A ±J spin glass on the diamond lattice, repeating every 24 sites

The infinite diamond lattice has sites (0,0,0), (1,1,1), repeated with periods (2,2,0), (2,0,2) and (0,2,2), with metric R² = x² + y² + z². Spins σ = ±1 have H = −Σ J σσ′, with bonds on the pairs at R² = 3. The couplings have periods (6,6,0), (4,0,4) and (0,4,4). A cell's sites are a (0,0,0), b (2,2,0), c (4,4,0), d (1,1,1), e (3,3,1), f (5,5,1), g (2,0,2), h (0,2,2), i (4,2,2), j (2,4,2), k (6,4,2), l (4,6,2), m (3,1,3), n (1,3,3), o (5,3,3), p (3,5,3), q (7,5,3), r (5,7,3), s (2,2,4), t (4,4,4), u (6,6,4), v (3,3,5), w (5,5,5), x (7,7,5). Two letters name a bond, which may cross into the next cell. Unless listed, J = 1.

Sample 1: J = −1 on cq, dg, dh, fl, jn, ko, ms, tv.
Sample 2: J = −1 on ad, an, bd, be, cr, dg, fk, gm, jp, kq, lr, lx, qu, uw.
Sample 3: J = −1 on af, bd, bp, ce, cr, dh, ej, fk, gm, gq, gv, hn, iw, jp, ko, kq, ms, sv, sx, tw.
Sample 4: J = −1 on am, hv, jn, ot, tw.

Bound each sample's ground-state energy per cell, E₀, over all configurations of the infinite lattice.

Per cell, E = −S + 2W, where S is the sum of the strengths |J|, and W is that sum over the broken (positive) terms. A loop with a negative product of J is frustrated: it must break a bond. If such loops are weighted so that those through each term add to at most its strength, their total weight is at most W. Those tried here repeat no letter, and loops must close in the infinite lattice.

Sample 1 has S = 48. Its shortest candidates have 6 terms (adbpjn, adgqkf, adgvsn, afcqgm, amiwjn, bdgmie, bokxlp, ceiokf, cejplf, cejwuq, cqgvhr, cqkxlr, dgmsnh, fkqurl, gmiwtv, gmsxuq, iokxuw, kotwuq), and the best weights give W ≥ 16/3. Breaking an, cq, fl, gm, ko in 2/3 of the cells and bp, ce, dg, gq, iw, kq in 1/3 of the cells would pay for these, but gives adhruqkf only 1/3 of a break. Allowing up to 8 terms (54 candidates) gives 6.
The certificate puts weight 1 on adhruqkf, amiwtvhn, bokxuwjp, bdgmsnje, cqgvsxlr, ceiotplf. So E₀ ≥ −48 + 2·6 = −36.
Setting σ = +1 only on g, h, k, l, n, q, r, s, u, v, x breaks an, cr, fk, gm, lp, uw, so W = 6 and E₀ = −36. The shortest loops proved 89% of W.

Sample 2 has S = 48. Its shortest candidates have 6 terms (adgvsn, adhvsm, afcqgm, aflxsm, amiwjn, bdhvto, becrlp, beiwtp, bejwto, boiwjp, bokxlp, ceiokf, cejplf, cqgvhr, eiotpj, fkotpl, gmiwtv, gqkxsv, iokxuw, jnsvtp, jplxuw, kotwuq), and the best weights give W ≥ 40/7. Allowing up to 8 terms (58 candidates) gives 6.
The certificate puts weight 1 on adhrlxsm, afkqgvsn, bejnhvto, bdgmiwtp, cflpjwuq, ceiokxur. So E₀ ≥ −48 + 2·6 = −36.
Setting σ = +1 only on a, b, c, f, g, l, p, q breaks am, bo, ce, gv, pt, uw, so W = 6 and E₀ = −36. The shortest loops proved 95% of W.

Sample 3 has S = 48. Its shortest candidates have 6 terms (adboim, adbpjn, adhvsm, afcqgm, afcrhn, afkxsn, aflxsm, amgvhn, amiwjn, bdgvtp, becqko, becrlp, beiwtp, boiwjp, ceiokf, ceiwur, cejplf, cqgvhr, gqkxsv, jplxuw, kotwuq, lptwur), and the best weights give W ≥ 29/5. Breaking af, am, gv in 3/5 of the cells, an, bp, ce, ei, hv, kq, lp, uw in 2/5 of the cells and bo, io, jp, tw in 1/5 of the cells would pay for these, but gives adhrlxsm only 3/5 of a break. Allowing up to 8 terms (54 candidates) gives 6.
The certificate puts weight 1 on jplxuw; 1/2 on adhvsm, adboim, afcrhn, afkxsn, beiwtp, becqko, cqgvhr, ceiokf, gqkxsv, bdgmiwtp. So E₀ ≥ −48 + 2·6 = −36.
Setting σ = −1 only on a, d, g, j, k, n, s, w breaks am, bp, ce, cr, kx, uw, so W = 6 and E₀ = −36. The shortest loops proved 97% of W. A ground state can break terms with spare strength only at zero density, and here these are dg, dh, ej, fl, gm, hn, jn, lr, ms, ns, ot, qu, ru, tv.

Sample 4 has S = 48. Its shortest candidates have 6 terms (adboim, adbpjn, afcqgm, aflxsm, bdhnje, beiwtp, cqgvhr, eimsnj, eiotpj, fkotpl, gmiwtv, hnjwtv, hrlxsv, imsvto, jnsvtp, lptwur), and the best weights give W ≥ 5.
The certificate puts weight 1 on adbpjn; 1/2 on aflxsm, afcqgm, cqgvhr, fkotpl, gmiwtv, hrlxsv, imsvto, lptwur. So E₀ ≥ −48 + 2·5 = −38.
Setting σ = +1 on the whole cell breaks am, hv, jn, ot, tw, so W = 5 and E₀ = −38. Strength is spare on be, bo, ce, cf, cr, dg, dh, ei, ej, fk, hn, io, iw, jw, ko, kq, kx, ns, qu, ru, uw, ux.

All this took 0.6 s, with the cell's loops already listed.